The anatomy of a DQG certificate for the pyrylium ion (C₅H₅O⁺), (10e, 10o)

The model geometry is planar C2v, with these bond lengths in Å: C1–C2, C1–C5 1.39; C2–C3, C4–C5 1.38; C3–O, C4–O 1.31; C1–H1 1.08; C2–H2, C5–H5 1.08; C3–H3, C4–H4 1.08. Angles: C5–C1–C2 119°, C3–C2–C1 118°, H2–C2–C1 122°, H3–C3–C2 124°. H is the Coulomb Hamiltonian of 10 electrons in the 10 natural orbitals of a ¹A₁ CASSCF/6-31G solution, with 16 inner orbitals (10 a₁, 6 b₂) kept full. This finite model is defined by its integrals in double precision, and its lower bounds say nothing about the continuum.

Orbitals (C2v labels; main atomic weights):
1 (a₁): σ(C2–C3, C4–C5); C2/C5 2p 40%, C3/C4 2p 36%
2 (b₂): σ(C2–C3, C4–C5); C2/C5 2p 38%, C3/C4 2p 36%
3 (b₁): π(C–O); O 2p 50%, C3/C4 2p 32%
4 (b₁): π(C1–C2, C1–C5); C2/C5 2p 39%, C1 2p 34%
5 (a₂): π(C2–C3, C4–C5); C3/C4 2p 54%, C2/C5 2p 46%
6 (b₁): π*(C–O); C3/C4 2p 44%, C1 2p 34%
7 (a₂): π*(C2–C3, C4–C5); C2/C5 2p 54%, C3/C4 2p 46%
8 (b₁): π*(C–C); C2/C5 2p 45%, C1 2p 26%
9 (b₂): σ*(C2–C3, C4–C5); C2/C5 2p 29%, C3/C4 2s 24%, C3/C4 2p 23%
10 (a₁): σ*(C2–C3, C4–C5); C2/C5 2p 31%, C3/C4 2p 24%, C3/C4 2s 23%

The determinant Φ with occupations |2222200000⟩ lies at −266.7263 hartree. E is H's lowest singlet eigenvalue, in millihartree (mEh) from there, and −E will be called the correlation energy. Which spin and symmetry blocks of the D, Q and G conditions carry the lower bound, and which squares hold its slack?

Energy bounds are rounded outwards (lower ones down, upper ones up). The gaps and percentages that follow come from the printed numbers, except the channels' shares in Φ and Ψ, which are rounded to add up to 100%.

⟨H⟩ is linear in the one- and two-electron density matrices (the moments), so its minimum under conditions that every state obeys is a lower bound, here certified in interval arithmetic. The minimizing moments are called the optimum. With annihilators a, occupations n = a†a and their total N, ⟨B†B⟩ ≥ 0 for any linear combination B of monomials aa (D), a†a† (Q) or a†a (G). For aaa (T1) or a†aa (T2), the three-electron terms cancel in ⟨B†B + BB†⟩ ≥ 0. T2′ is ⟨B†B + CC†⟩ ≥ 0, where C is of type a†aa and B adds single annihilators to it. The moments are spin-invariant, and obey the sum rules ⟨X(N − 10)⟩ = ⟨XS_z⟩ = 0 for X = 1 or a†a. So the 10 electrons form 15 singlet and 30 triplet pairs, as do the 10 holes. The singlet operators are P(p,q) = (a_p↑a_q↓ + a_q↑a_p↓)/√2, P(p,p) = a_p↑a_p↓ and C(p,q) = (a†_p↑a_q↑ + a†_p↓a_q↓)/√2, and the triplets are represented by R(p,q) = a_p↑a_q↑ and M(p,q) = a†_p↑a_q↓. Each condition thus splits into a singlet and a triplet channel, which are matrices with a row for each operator.

Full CI (4,956 ¹A₁ functions) gives a state Ψ with the leading weights |2222200000⟩ 0.893, |2220220000⟩ 0.014, |2222002000⟩ 0.013, |2221111000⟩ 0.012, |2221101100⟩ 0.0060, |2212101100⟩ 0.0051 and occupations 1.982, 1.982, 1.967, 1.929, 1.919, 0.076, 0.073, 0.035, 0.019, 0.018. Ψ proves E ≤ −126.825 and is numerically exact, so a lower bound's gap to that is its own slack. DQG gives E ≥ −151.3 in 0.5 s, a gap of 24.475 mEh, or 19% of the correlation energy.

The multipliers found write H − L = Σ w B†B, with L the bound and w ≥ 0 in mEh, up to the sum rules and the spin average. So in Φ the squares add up to −L = 151.3 mEh. These are the largest, with the leading terms of each normalized B (all such details are uncertified).
block | terms of B that annihilate Φ | its other terms | w | ⟨B†B⟩ in Φ | product
G singlet A₁ | 0.64 C(2,9) − 0.63 C(1,10) − 0.24 C(5,7) + … | −0.13 C(7,5) + 0.08 C(3,3) − 0.08 C(4,4) − 0.07 C(10,1) + 0.07 C(9,2) + … | 1271 | 0.030 | 38.1
G singlet B₂ | 0.68 C(2,10) − 0.66 C(1,9) + 0.18 C(5,8) + … | 0.09 C(8,5) − 0.07 C(7,3) + 0.06 C(10,2) − 0.06 C(9,1) + 0.05 C(7,4) + … | 1154 | 0.023 | 26.5
G singlet B₂ | 0.42 C(9,10) − 0.41 C(2,1) + 0.41 C(10,9) + … | 0.05 C(6,5) − 0.05 C(7,4) − 0.01 C(7,3) + … | 1587 | 0.0049 | 7.78
G triplet A₁ | 0.68 M(2,9) − 0.66 M(1,10) + 0.16 M(3,8) + … | 0.07 M(7,5) − 0.05 M(9,2) + 0.05 M(10,1) − 0.03 M(6,4) + 0.03 M(8,4) + … | 598 | 0.013 | 7.77
That is 53% of the sum.

In Ψ they add up to the gap, and the bound would be exact if every B annihilated Ψ. These are the largest there.
block | terms of B that annihilate Φ | its other terms | w | ⟨B†B⟩ in Ψ | product
G singlet B₂ | 0.42 C(9,10) − 0.41 C(2,1) + 0.41 C(10,9) + … | 0.05 C(6,5) − 0.05 C(7,4) − 0.01 C(7,3) + … | 1587 | 0.0017 | 2.70
G singlet A₁ | 0.54 C(5,7) + 0.42 C(4,6) − 0.35 C(6,8) + … | 0.22 C(4,4) − 0.12 C(3,3) + 0.10 C(6,4) + 0.08 C(7,5) − 0.04 C(1,1) + … | 348 | 0.0039 | 1.36
G triplet A₁ | 0.72 M(3,6) + 0.35 M(3,8) + 0.31 M(4,6) + … | −0.08 M(6,4) − 0.08 M(6,3) + 0.08 M(7,5) − 0.05 M(8,3) − 0.03 M(8,4) | 313 | 0.0030 | 0.939
G triplet A₁ | 0.73 M(4,8) − 0.43 M(4,6) + 0.23 M(3,6) + … | 0.11 M(6,4) − 0.09 M(8,4) − 0.08 M(7,5) − 0.04 M(6,3) + 0.03 M(8,3) | 250 | 0.0034 | 0.850
That is 24% of the sum.

Each channel's share of those two sums, over all its squares before rounding, and the bound without it:
channel | rows | in Φ | in Ψ | E ≥ without it | factor on the gap
D singlet | 55 | 10% | 9% | −156.6 | ×1.22
D triplet | 45 | < 1% | 6% | −153.0 | ×1.07
Q singlet | 55 | 12% | 10% | −160.4 | ×1.37
Q triplet | 45 | < 1% | 5% | −152.3 | ×1.04
G singlet | 100 | 58% | 46% | −1695 | ×64.1
G triplet | 100 | 20% | 24% | −170.5 | ×1.78

Without the G singlet, the optimum violates G, for example on orbitals 9, 10 [σ*(C2–C3, C4–C5)]. For B = a†₉↑a₁₀↑, B†B = (1−n₉↑)n₁₀↑ = n₁₀↑ − n₉↑n₁₀↑ has the mean 0.009 in Ψ, but −0.327 in that optimum.

Without the G triplet, the optimum violates G, for example on orbitals 6 [π*(C–O)] and 8 [π*(C–C)]. Take B₁ = a†₈↑a₆↓ and B₂ = a†₆↑a₈↓.
rounded mean of | Ψ | optimum
B₁†B₁ = n₆↓(1−n₈↑) = n₆↓ − n₆↓n₈↑ | 0.033 | 0.027
B₂†B₂ = (1−n₆↑)n₈↓ = n₈↓ − n₆↑n₈↓ | 0.013 | −0.001
B₁†B₂ = a†₆↓a₈↑a†₆↑a₈↓ = −a†₆↑a†₆↓a₈↓a₈↑ | −0.008 | −0.015
The last column's −0.001 for B₂ is already impossible, and the cross term makes it worse. For B = B₁ + 2B₂, ⟨B†B⟩ = 0.027 − 4×0.001 − 4×0.015 = −0.037, against 0.053 in Ψ.

Without the Q singlet, the optimum violates Q, for example on orbitals 3 [π(C–O)], 4 [π(C1–C2, C1–C5)] and 6 [π*(C–O)]. Take B₁ = a†₆↑a†₆↓, B₂ = a†₄↑a†₄↓ and B₃ = a†₃↑a†₃↓.
rounded mean of | Ψ | optimum
B₁†B₁ = (1−n₆↑)(1−n₆↓) = 1 − n₆↑ − n₆↓ + n₆↑n₆↓ | 0.948 | 0.926
B₂†B₂ = (1−n₄↑)(1−n₄↓) = 1 − n₄↑ − n₄↓ + n₄↑n₄↓ | 0.021 | 0.031
B₃†B₃ = (1−n₃↑)(1−n₃↓) = 1 − n₃↑ − n₃↓ + n₃↑n₃↓ | 0.006 | 0.009
B₁†B₂ = a₆↓a₆↑a†₄↑a†₄↓ = a†₄↑a†₄↓a₆↓a₆↑ | −0.118 | −0.154
B₁†B₃ = a₆↓a₆↑a†₃↑a†₃↓ = a†₃↑a†₃↓a₆↓a₆↑ | −0.057 | −0.089
B₂†B₃ = a₄↓a₄↑a†₃↑a†₃↓ = a†₃↑a†₃↓a₄↓a₄↑ | 0.007 | 0.000
For B = B₁ + 3B₂ + 3B₃, the last column gives ⟨B†B⟩ = 0.926 + 9×0.031 + 9×0.009 − 6×0.154 − 6×0.089 + 18×0.000 = −0.172, against 0.267 in Ψ.

Without the D singlet, the optimum violates D, for example on orbitals 5 [π(C2–C3, C4–C5)], 6 [π*(C–O)] and 7 [π*(C2–C3, C4–C5)]. Take B₁ = a₅↓a₅↑, B₂ = a₆↓a₆↑ and B₃ = a₇↓a₇↑.
rounded mean of | Ψ | optimum
B₁†B₁ = n₅↑n₅↓ | 0.939 | 0.923
B₂†B₂ = n₆↑n₆↓ | 0.024 | 0.027
B₃†B₃ = n₇↑n₇↓ | 0.017 | 0.018
B₁†B₂ = a†₅↑a†₅↓a₆↓a₆↑ | −0.061 | −0.093
B₁†B₃ = a†₅↑a†₅↓a₇↓a₇↑ | −0.115 | −0.131
B₂†B₃ = a†₆↑a†₆↓a₇↓a₇↑ | 0.011 | −0.008
For B = B₁ + 3B₂ + 4B₃, the last column gives ⟨B†B⟩ = 0.923 + 9×0.027 + 16×0.018 − 6×0.093 − 8×0.131 − 24×0.008 = −0.344, against 0.405 in Ψ.

Without the D triplet, the optimum violates D, for example on orbitals 1, 2 [σ(C2–C3, C4–C5)] and 9, 10 [σ*(C2–C3, C4–C5)]. Take B₁ = a₉↑a₂↑ and B₂ = a₁₀↑a₁↑.
rounded mean of | Ψ | optimum
B₁†B₁ = n₂↑n₉↑ | 0.0045 | 0.0021
B₂†B₂ = n₁↑n₁₀↑ | 0.0043 | 0.0016
B₁†B₂ = a†₂↑a†₉↑a₁₀↑a₁↑ | 0.0038 | 0.0038
In the last column the cross term's size exceeds the Cauchy–Schwarz limit √(0.0021×0.0016) = 0.0018. For B = B₁ − B₂, ⟨B†B⟩ = 0.0021 + 0.0016 − 2×0.0038 = −0.0039, against 0.0012 in Ψ.

Dropping a single symmetry block of G gives these lower bounds, and factors on the gap.
symmetry | rows | singlet | triplet
A₁ | 28 | −670 (×22.2) | −164.7 (×1.55)
A₂ | 24 | −155.6 (×1.18) | −151.4 (×1.00)
B₁ | 24 | −156.0 (×1.19) | −151.3 (×1.00)
B₂ | 24 | −945 (×33.4) | −160.7 (×1.38)

Adding three-index channels to DQG, one at a time:
added | rows | E ≥ | gap closed | seconds
T1 doublet | 330 | −135.93 | 63% | 0.9
T1 quartet | 120 | −146.82 | 18% | 0.5
T2′ doublet | 1010 | −128.065 | 95% | 6.0
T2′ quartet | 450 | −137.45 | 57% | 1.1
all four | 1910 | −128.016 | 95% | 8.4